The Neumann gap of a polyomino of 15 squares

· · A · · ·
· · B C D ·
· · · E F G
· · · H I ·
J K L M N ·
· · · O · ·

With ∂ψ/∂n = 0 on the boundary of these 15 unit squares, the continuum −∇² has λ₁ = 0. Bound λ₂. Where does the comparison with a graph lose?

Bounds are rounded outwards (lower ones down, upper ones up). Widths come from the printed bounds.

Let m be the mean of ψ on a square. Over adjacent pairs, Σ(m − m′)² ≤ ∫|∇ψ|², and the variance within the squares is at most ∫|∇ψ|²/π². Adding the variances between and within them gives 1/λ₂ ≤ 1/a + 1/π², where a is the gap of the squares' graph Laplacian.

Dropping DF, FI and MN leaves a tree. Join every pair of squares by its path. By Cauchy–Schwarz, 15/a is at most the largest total length of the paths through one link.

link | smaller side | sizes | each side's summed distances to it | total length
EH | ABCDEFG | 7, 8 | 11, 15 | 7×8 + 8×11 + 7×15 = 249
HM | JKLMO | 5, 10 | 7, 21 | 5×10 + 10×7 + 5×21 = 225
CE | ABCD | 4, 11 | 4, 26 | 4×11 + 11×4 + 4×26 = 192
LM | JKL | 3, 12 | 3, 32 | 3×12 + 12×3 + 3×32 = 168
KL | JK | 2, 13 | 1, 44 | 2×13 + 13×1 + 2×44 = 127
BC | AB | 2, 13 | 1, 38 | 2×13 + 13×1 + 2×38 = 115
EF | FG | 2, 13 | 1, 31 | 2×13 + 13×1 + 2×31 = 101
HI | IN | 2, 13 | 1, 30 | 2×13 + 13×1 + 2×30 = 99
JK | J | 1, 14 | 0, 57 | 14 + 57 = 71
AB | A | 1, 14 | 0, 51 | 14 + 51 = 65
FG | G | 1, 14 | 0, 44 | 14 + 44 = 58
IN | N | 1, 14 | 0, 43 | 14 + 43 = 57
CD | D | 1, 14 | 0, 40 | 14 + 40 = 54
MO | O | 1, 14 | 0, 37 | 14 + 37 = 51

So a ≥ 5/83 and λ₂ ≥ 0.0598. The full Laplacian has the diagonal (1, 2, 3, 2, 3, 4, 1, 3, 3, 1, 2, 2, 4, 2, 1). With 0.141 taken off it, the pivots are 0.859, 0.695, 1.42, 1.15, 1.73, 1.49, 0.188, −0.389, 38.1, 0.859, 0.695, 0.420, 1.46, 1.46, 0.00063. Only H's is negative, so a > 0.141 and λ₂ ≥ 0.139. From above, try a bilinear ψ with these corner values:

  ·   · −15 −15   ·   ·   ·
  ·   · −14 −13 −10  −9   ·
  ·   · −14 −10  −8  −8  −7
  ·   ·   ·  −3  −4  −5  −7
 24  22  16   6   1   0   ·
 24  22  16   8   5   2   ·
  ·   ·   ·   7   8   ·   ·

Summed from A to O, ∫|∇ψ|² = (16 + 60 + 76 + 16 + 192 + 76 + 24 + 364 + 156 + 24 + 216 + 496 + 154 + 82 + 28)/6 = 330, ∫ψ² = (7318 + 5880 + 3820 + 2764 + 1500 + 1444 + 1650 + 178 + 222 + 19056 + 13104 + 5008 + 976 + 184 + 1774)/36 = 10813/6 and ∫ψ = 1/4. Without its mean, ψ gives λ₂ ≤ 0.184. On triangles of diameter h, Crouzeix–Raviart elements with Liu's correction, and conforming linear ones, give these lower and upper bounds:

h | edges | lower | upper | width/upper | time
1 | 103 | 0.151 | 0.184 | 18% | 10 ms
1/2 | 386 | 0.160 | 0.173 | 7.5% | 20 ms
1/4 | 1492 | 0.1638 | 0.1689 | 3.0% | 50 ms
1/8 | 5864 | 0.1653 | 0.1673 | 1.2% | 0.3 s (also bounding λ₃ to λ₆)

Test each step on an accurate normalized trial state, of energy 0.1663 (uncertified). Its Σ(m − m′)² is 0.142, which is 85% of that energy. Its means carry 98.7% of the norm, and their Rayleigh quotient on the graph is 0.144, against a ≈ 0.141. The largest jumps in m are 0.16 at LM, 0.16 at KL, 0.14 at EH and 0.13 at HM.